A lower bound worked in full for SnH₃ with Sn–H1 at 3.4 Å, (3e, 3o)

The model geometry is C3v, with these bond lengths in Å: each Sn–H 1.72. Angle: H1–Sn–H2 110°. From there Sn–H1 is set to 3.4 Å, the pieces moving rigidly. H is the Coulomb Hamiltonian of 3 electrons in the 3 natural orbitals of a ²A′ CASSCF/def2-SVP (core potential on Sn) solution, with 11 inner orbitals (7 a′, 4 a″) kept full.

Orbitals (Cs labels; main atomic weights):
1 (a′): on Sn; Sn 5s 56%, Sn 5p 39%
2 (a′): H1 1s
3 (a′): Sn 5p

With E_pq = Σ_σ a†_pσ a_qσ, and leaving out the constant energy of the nuclei and inner orbitals, H = Σ h_pq E_pq + ½ Σ (pq|rs)(E_pq E_rs − δ_qr E_ps). The integrals below, rounded to whole millihartrees (mEh), define this finite model, whose lower bounds say nothing about the continuum. Those not related to them by permutation symmetry are zero.
h₁₁ = −914, h₂₂ = −845, h₃₃ = −696, h₁₂ = −20, h₁₃ = −35, h₂₃ = −12
(11|11) = 376, (22|22) = 610, (33|33) = 375, (11|22) = 181, (11|33) = 354, (22|33) = 182
(12|12) = 9, (13|13) = 82, (23|23) = 8
(11|12) = −23, (11|13) = 4, (11|23) = 14, (12|13) = 10, (12|22) = 48, (12|23) = −7, (12|33) = −19, (13|22) = 28, (13|23) = −9, (13|33) = 4, (22|23) = −49, (23|33) = 15

Enclose its lowest doublet energy E by a trial state and a certificate short enough to check.

Energy bounds are rounded outwards (lower ones down, upper ones up), and floors on eigenvalues and the certificate's constant are rounded down. Gaps come from the printed energies.

The determinant Φ with occupations |210⟩ has E₀ = 2h₁₁ + h₂₂ + (11|11) + 2(11|22) − (12|12) = −1944. These orthogonal functions have its spin:
E₃₁²Φ/2, with coupling to Φ (13|13) = 82, lies −2h₁₁ + 2h₃₃ − (11|11) + (33|33) − 2(11|22) + 2(22|33) + (12|12) − (23|23) = 438 above it
E₂₁E₃₁Φ, with coupling to Φ (12|13) = 10, lies −2h₁₁ + h₂₂ + h₃₃ − (11|11) + (22|22) − 2(11|22) + 2(22|33) + (12|12) − (23|23) = 524 above it
E₃₁E₃₂Φ, with coupling to Φ (13|23) = −9
E₂₁E₃₂Φ, with squared norm 2 and coupling to Φ −h₁₃ − (11|13) + 2(12|23) − (13|22) = −11
On Φ and these, H − E₀ has the lower triangle [0; 82, 438; 10, −46, 524; −9, 49, 7, 639; −11, 10, −27, 27, 340]. The coefficients 1, −0.19, −0.03, 0.03, 0.03 give E ≤ −1944 − 16.9079/1.0397 ≤ −1960.26. Full CI, which is numerically exact, gives E ≤ −1960.497, so the correlation energy E₀ − E is 16.497 mEh.

On 3 electrons, H is a sum over pairs of K = (h + h′)/2 + v, where h and h′ act on the pair's two electrons and v is their repulsion. A doublet has on average 1.5 singlet and 1.5 triplet pairs. Each costs at least K's lowest eigenvalue for its spin (the D condition). The normalized pair 11 has 2×(−914)/2 + 376 = −538.0, and 12 has (−914 − 845)/2 + 181 ± 9. Here are K's blocks, as rounded lower triangles, each with a floor on its eigenvalues that was proved by exact elimination.
Singlet 11, 12, 13, 22, 23, 33: [−538.0; −46.7, −689.5; −19.1, 18.0, −369.0; 9.0, 53.7, −9.9, −235.0; 14.1, 3.5, −38.0, −77.8, −580.5; 82.0, −12.7, −19.1, 8.0, 12.7, −321.0] ≥ −712.3
Triplet 12, 13, 23: [−707.5; −2.0, −533.0; −17.5, −20.0, −596.5] ≥ −710.4
So E ≥ −1.5×712.3 − 1.5×710.4 ≥ −2134.1, a gap of 1052% of the correlation energy.

Holes give the Q condition. The full shell has the Fock elements F₁₁ = −914 + 376 + 2×181 − 9 + 2×354 − 82 = 441, F₂₂ = −845 + 610 + 2×181 − 9 + 2×182 − 8 = 474, F₃₃ = −696 + 375 + 2×354 − 82 + 2×182 − 8 = 661, F₁₂ = −24, F₁₃ = 36 and F₂₃ = −28, and the energy tr(h + F) = −879. Its 3 holes have −F for h and the same repulsion, and form 1.5 singlet and 1.5 triplet pairs.
Singlet 11, 12, 13, 22, 23, 33: [−65.0; −15.6, −267.5; −19.8, 38.0, −115.0; 9.0, 84.9, −9.9, 136.0; 14.1, 3.0, −16.0, −49.5, −377.5; 82.0, −12.7, −19.8, 8.0, 41.0, −286.0] ≥ −401.0
Triplet 12, 13, 23: [−285.5; 18.0, −279.0; −17.0, 2.0, −393.5] ≥ −396.4
So E ≥ −879 − 1.5×401.0 − 1.5×396.4 = −2075.1, a gap of 695%.

Subtracting squares first does better. Let γ_pq = ⟨E_pq⟩ and Γ_pq,rs = Σ_στ ⟨a†_pσ a†_qτ a_sτ a_rσ⟩ = Γ_qp,sr = Γ_rs,pq in a real state, so that ⟨H⟩ = Σ h_pq γ_pq + ½ Σ (pr|qs) Γ_pq,rs. ‖B‖² is ⟨B†B⟩ summed over any spin components, P†_pq = a†_p↑a†_q↓ + a†_q↑a†_p↓ (one term if p = q), and σ_pq = a†_p σ a_q with Pauli's matrices.
s₁ = ‖P†₂₂ + 0.15P†₁₂ − 0.02P†₂₃‖² = 1.0458 − 0.0225γ₁₁ − 1.0229γ₂₂ − 0.0004γ₃₃ − 0.3γ₁₂ + 0.006γ₁₃ + 0.04γ₂₃ + 0.0225Γ₁₂,₁₂ + 0.0225Γ₁₂,₂₁ + 0.5Γ₂₂,₂₂ + 0.0004Γ₂₃,₂₃ + 0.0004Γ₂₃,₃₂ + 0.3Γ₁₂,₂₂ − 0.006Γ₁₂,₂₃ − 0.006Γ₁₂,₃₂ − 0.04Γ₂₂,₂₃
s₂ = ‖P†₁₁ + 0.2P†₃₃ − 0.2P†₁₂ + 0.05P†₂₃‖² = 1.125 − 1.04γ₁₁ − 0.0425γ₂₂ − 0.0425γ₃₃ + 0.4γ₁₂ + 0.02γ₁₃ − 0.02γ₂₃ + 0.5Γ₁₁,₁₁ + 0.04Γ₁₂,₁₂ + 0.04Γ₁₂,₂₁ + 0.0025Γ₂₃,₂₃ + 0.0025Γ₂₃,₃₂ + 0.02Γ₃₃,₃₃ − 0.4Γ₁₁,₁₂ + 0.1Γ₁₁,₂₃ + 0.2Γ₁₁,₃₃ − 0.02Γ₁₂,₂₃ − 0.02Γ₁₂,₃₂ − 0.08Γ₁₂,₃₃ + 0.02Γ₂₃,₃₃
s₃ = ‖P†₁₃ − 0.63P†₁₁ − 0.52P†₂₂ − 0.13P†₃₃‖² = 2.6842 − 1.3969γ₁₁ − 0.2704γ₂₂ − 1.0169γ₃₃ + 1.52γ₁₃ + 0.19845Γ₁₁,₁₁ + Γ₁₃,₁₃ + Γ₁₃,₃₁ + 0.1352Γ₂₂,₂₂ + 0.00845Γ₃₃,₃₃ − 1.26Γ₁₁,₁₃ + 0.3276Γ₁₁,₂₂ + 0.0819Γ₁₁,₃₃ − 1.04Γ₁₃,₂₂ − 0.26Γ₁₃,₃₃ + 0.0676Γ₂₂,₃₃
s₄ = ‖P†₁₃ + 0.21P†₁₂‖² = 2.0882 − 1.0441γ₁₁ − 0.0441γ₂₂ − γ₃₃ − 0.42γ₂₃ + 0.0441Γ₁₂,₁₂ + 0.0441Γ₁₂,₂₁ + Γ₁₃,₁₃ + Γ₁₃,₃₁ + 0.42Γ₁₂,₁₃ + 0.42Γ₁₂,₃₁
s₅ = ‖σ₁₃ − 0.19σ₃₁ + 0.06σ₂₂ − 0.03σ₂₁‖² = 0.111γ₁₁ + 0.0108γ₂₂ + 3γ₃₃ − 0.0108γ₁₂ − 0.0018Γ₁₂,₁₂ − 0.0009Γ₁₂,₂₁ − 2.0722Γ₁₃,₁₃ − 1.0361Γ₁₃,₃₁ − 0.0108Γ₂₂,₂₂ + 0.18Γ₁₁,₂₃ + 1.14Γ₁₁,₃₃ − 0.0228Γ₁₂,₁₃ + 0.0108Γ₁₂,₂₂ − 0.1944Γ₁₂,₂₃ − 0.0114Γ₁₂,₃₁ − 0.0972Γ₁₂,₃₂
s₆ = ‖P†₂₂ − 0.64P†₁₁ − 0.12P†₃₃ + 0.1P†₁₃‖² = 1.444 − 0.4196γ₁₁ − γ₂₂ − 0.0244γ₃₃ + 0.152γ₁₃ + 0.2048Γ₁₁,₁₁ + 0.01Γ₁₃,₁₃ + 0.01Γ₁₃,₃₁ + 0.5Γ₂₂,₂₂ + 0.0072Γ₃₃,₃₃ − 0.128Γ₁₁,₁₃ − 0.64Γ₁₁,₂₂ + 0.0768Γ₁₁,₃₃ + 0.2Γ₁₃,₂₂ − 0.024Γ₁₃,₃₃ − 0.12Γ₂₂,₃₃

In ⟨H⟩ − 299.9s₁ − 93.9s₂ − 38s₃ − 45.2s₄ − 34.3s₅ − 5s₆, these coefficients change:
constant: −1.0458×299.9 − 1.125×93.9 − 2.6842×38 − 2.0882×45.2 − 1.444×5 ≥ −622.88
γ₁₁: −914 + 0.0225×299.9 + 1.04×93.9 + 1.3969×38 + 1.0441×45.2 − 0.111×34.3 + 0.4196×5 ≈ −711.03
γ₂₂: −845 + 1.0229×299.9 + 0.0425×93.9 + 0.2704×38 + 0.0441×45.2 − 0.0108×34.3 + 5 ≈ −517.34
γ₃₃: −696 + 0.0004×299.9 + 0.0425×93.9 + 1.0169×38 + 45.2 − 3×34.3 + 0.0244×5 ≈ −710.83
γ₁₂: −40 + 0.3×299.9 − 0.4×93.9 + 0.0108×34.3 ≈ 12.78
γ₁₃: −70 − 0.006×299.9 − 0.02×93.9 − 1.52×38 − 0.152×5 ≈ −132.2
γ₂₃: −24 − 0.04×299.9 + 0.02×93.9 + 0.42×45.2 ≈ −15.13
Γ₁₁,₁₁: 188 − 0.5×93.9 − 0.19845×38 − 0.2048×5 ≈ 132.48
Γ₁₂,₁₂: 181 − 0.0225×299.9 − 0.04×93.9 − 0.0441×45.2 + 0.0018×34.3 ≈ 168.56
Γ₁₂,₂₁: 9 − 0.0225×299.9 − 0.04×93.9 − 0.0441×45.2 + 0.0009×34.3 ≈ −3.47
Γ₁₃,₁₃: 354 − 38 − 45.2 + 2.0722×34.3 − 0.01×5 ≈ 341.83
Γ₁₃,₃₁: 82 − 38 − 45.2 + 1.0361×34.3 − 0.01×5 ≈ 34.29
Γ₂₂,₂₂: 305 − 0.5×299.9 − 0.1352×38 + 0.0108×34.3 − 0.5×5 ≈ 147.78
Γ₂₃,₂₃: 182 − 0.0004×299.9 − 0.0025×93.9 ≈ 181.65
Γ₂₃,₃₂: 8 − 0.0004×299.9 − 0.0025×93.9 ≈ 7.65
Γ₃₃,₃₃: 187.5 − 0.02×93.9 − 0.00845×38 − 0.0072×5 ≈ 185.26
Γ₁₁,₁₂: −46 + 0.4×93.9 = −8.44
Γ₁₁,₁₃: 8 + 1.26×38 + 0.128×5 = 56.52
Γ₁₁,₂₂: 9 − 0.3276×38 + 0.64×5 ≈ −0.25
Γ₁₁,₂₃: 20 − 0.1×93.9 − 0.18×34.3 ≈ 4.44
Γ₁₁,₃₃: 82 − 0.2×93.9 − 0.0819×38 − 1.14×34.3 − 0.0768×5 ≈ 20.62
Γ₁₂,₁₃: 28 − 0.42×45.2 + 0.0228×34.3 ≈ 9.8
Γ₁₂,₂₂: 96 − 0.3×299.9 − 0.0108×34.3 ≈ 5.66
Γ₁₂,₂₃: −14 + 0.006×299.9 + 0.02×93.9 + 0.1944×34.3 ≈ −3.65
Γ₁₂,₃₁: 20 − 0.42×45.2 + 0.0114×34.3 ≈ 1.41
Γ₁₂,₃₂: 56 + 0.006×299.9 + 0.02×93.9 + 0.0972×34.3 ≈ 63.01
Γ₁₂,₃₃: −18 + 0.08×93.9 ≈ −10.49
Γ₁₃,₂₂: −14 + 1.04×38 − 0.2×5 = 24.52
Γ₁₃,₃₃: 8 + 0.26×38 + 0.024×5 = 18
Γ₂₂,₂₃: −98 + 0.04×299.9 ≈ −86
Γ₂₂,₃₃: 8 − 0.0676×38 + 0.12×5 ≈ 6.03
Γ₂₃,₃₃: 30 − 0.02×93.9 ≈ 28.12
Sharing each, unrounded, among its equal moments gives new integrals, and a new K.
Singlet 11, 12, 13, 22, 23, 33: [−446.06; −1.45, −449.09; −6.77, 1.82, −334.81; −0.25, 8.52, 17.34, −221.78; 3.14, −3.37, −24.80, −66.16, −424.79; 20.62, −7.42, −34.01, 6.03, 14.53, −340.30] ≥ −449.96
Triplet 12, 13, 23: [−442.16; 0.41, −403.39; −0.28, −6.80, −440.08] ≥ −442.22
So E ≥ −622.88 − 1.5×449.96 − 1.5×442.22 = −1961.15, a gap of 4.0%, and with the short trial state −1961.15 ≤ E ≤ −1960.26.

What each square buys, with the weights optimized afresh each time:
square | E ≥ with those up to it | E ≥ with all but it
s₁ | −1996.3 | −2024.7
s₂ | −1984.2 | −1968.7
s₃ | −1966.6 | −1975.5
s₄ | −1963.0 | −1966.5
s₅ | −1961.4 | −1962.7
s₆ | −1961.0 | −1961.4

A semidefinite program over all squares of aa, a†a† and a†a (DQG) certifies −1960.595 (a gap of 0.59%, in 0.01 s). Adding T1 and T2′, the sums of two squares of cubic operators whose three-electron terms cancel, gives −1960.498 (exact but for rounding).